Kerr modes with pair hopping on a single bond

The a are boson annihilation operators, with no limit on the numbers n = a†a. Enclose the lowest eigenvalue E₀ of
  (a) H = 4a₁†a₁ + 4a₂†a₂ + 2a₁†²a₁² + 2a₂†²a₂² − (12a₁ + 12a₂ + a₂†²a₁² + h.c.)
  (b) H = −8a₁†a₁ − 8a₂†a₂ + 2a₁†²a₁² + 2a₂†²a₂² − (8a₁ + 8a₂ + a₂†²a₁² + h.c.)
  (c) H = −8a₁†a₁ − 8a₂†a₂ + 3a₁†²a₁² + 3a₂†²a₂² − (8a₁ + 8a₂ + 2a₂†²a₁² + h.c.)
  (d) H = −2a₁†a₁ − 2a₂†a₂ + 2a₁†²a₁² + 2a₂†²a₂² − (12a₁ + 6a₂ + a₂†²a₁² + h.c.)

(a) With |A|² = A†A, put each term that changes the n's into a square:
  |a₁² − a₂²|² = a₁†²a₁² + a₂†²a₂² − (a₂†²a₁² + h.c.)
  2|−3 + 2a₁|² = 18 + 8a₁†a₁ − (12a₁ + h.c.)
  2|−3 + 2a₂|² = 18 + 8a₂†a₂ − (12a₂ + h.c.)
Since a†²a² = n(n − 1), what is left is −36 and a function of each whole number n:
  n₁(n₁ − 1) − 4n₁ ≥ −6, at n₁ = 2
  n₂(n₂ − 1) − 4n₂ ≥ −6, at n₂ = 2
The squares are nonnegative, so adding all this gives E₀ ≥ −48.

For an upper bound, take coherent states with α = (1.5, 1.5), which replace each a and a† by its α. Then ⟨H⟩ = 4·2.25 + 4·2.25 + 2·5.0625 + 2·5.0625 − 24·1.5 − 24·1.5 − 2·5.0625 = −43.875.

Hence −48 ≤ E₀ ≤ −43.875, a gap of 9.4% of the trial energy's depth below the vacuum (at 0). Numerically (uncertified) E₀ ≈ −44.4928, so the lower bound has 85% of the slack.

(b) Take
  |a₁² − a₂²|² = a₁†²a₁² + a₂†²a₂² − (a₂†²a₁² + h.c.)
  (4/5)|−5 + 2a₁|² = 20 + (16/5)a₁†a₁ − (8a₁ + h.c.)
  (4/5)|−5 + 2a₂|² = 20 + (16/5)a₂†a₂ − (8a₂ + h.c.)
What is left is −40 and
  n₁(n₁ − 1) − (56/5)n₁ ≥ −186/5, at n₁ = 6
  n₂(n₂ − 1) − (56/5)n₂ ≥ −186/5, at n₂ = 6
So E₀ ≥ −572/5 = −114.4.

For an upper bound, take coherent states with α = (2.5, 2.5). Then ⟨H⟩ = −8·6.25 − 8·6.25 + 2·39.0625 + 2·39.0625 − 16·2.5 − 16·2.5 − 2·39.0625 = −101.875.

Hence −114.4 ≤ E₀ ≤ −101.875, a gap of 12% of the trial energy's depth below the vacuum (at 0). Numerically E₀ ≈ −105.9649, so the lower bound has 67% of the slack.

(c) Take
  2|a₁² − a₂²|² = 2a₁†²a₁² + 2a₂†²a₂² − (2a₂†²a₁² + h.c.)
  (4/5)|−5 + 2a₁|² = 20 + (16/5)a₁†a₁ − (8a₁ + h.c.)
  (4/5)|−5 + 2a₂|² = 20 + (16/5)a₂†a₂ − (8a₂ + h.c.)
What is left is −40 and
  n₁(n₁ − 1) − (56/5)n₁ ≥ −186/5, at n₁ = 6
  n₂(n₂ − 1) − (56/5)n₂ ≥ −186/5, at n₂ = 6
So E₀ ≥ −572/5 = −114.4.

For an upper bound, take coherent states with α = (2.5, 2.5). Then ⟨H⟩ = −8·6.25 − 8·6.25 + 3·39.0625 + 3·39.0625 − 16·2.5 − 16·2.5 − 4·39.0625 = −101.875.

Hence −114.4 ≤ E₀ ≤ −101.875, a gap of 12% of the trial energy's depth below the vacuum (at 0). Numerically E₀ ≈ −105.7017, so the lower bound has 69% of the slack.

(d) Take
  (1/20)|4a₁² − 5a₂²|² = (4/5)a₁†²a₁² + (5/4)a₂†²a₂² − (a₂†²a₁² + h.c.)
  6|−2 + a₁|² = 24 + 6a₁†a₁ − (12a₁ + h.c.)
  3|−2 + a₂|² = 12 + 3a₂†a₂ − (6a₂ + h.c.)
What is left is −36 and
  (6/5)n₁(n₁ − 1) − 8n₁ ≥ −88/5, at n₁ = 4
  (3/4)n₂(n₂ − 1) − 5n₂ ≥ −11, at n₂ = 4
So E₀ ≥ −323/5 = −64.6.

For an upper bound, take coherent states with α = (2, 1.8). Then ⟨H⟩ = −2·4 − 2·3.24 + 2·16 + 2·10.4976 − 24·2 − 12·1.8 − 2·12.96 = −57.0048.

Hence −64.6 ≤ E₀ ≤ −57.0048, a gap of 13% of the trial energy's depth below the vacuum (at 0). Numerically E₀ ≈ −58.7468, so the lower bound has 77% of the slack.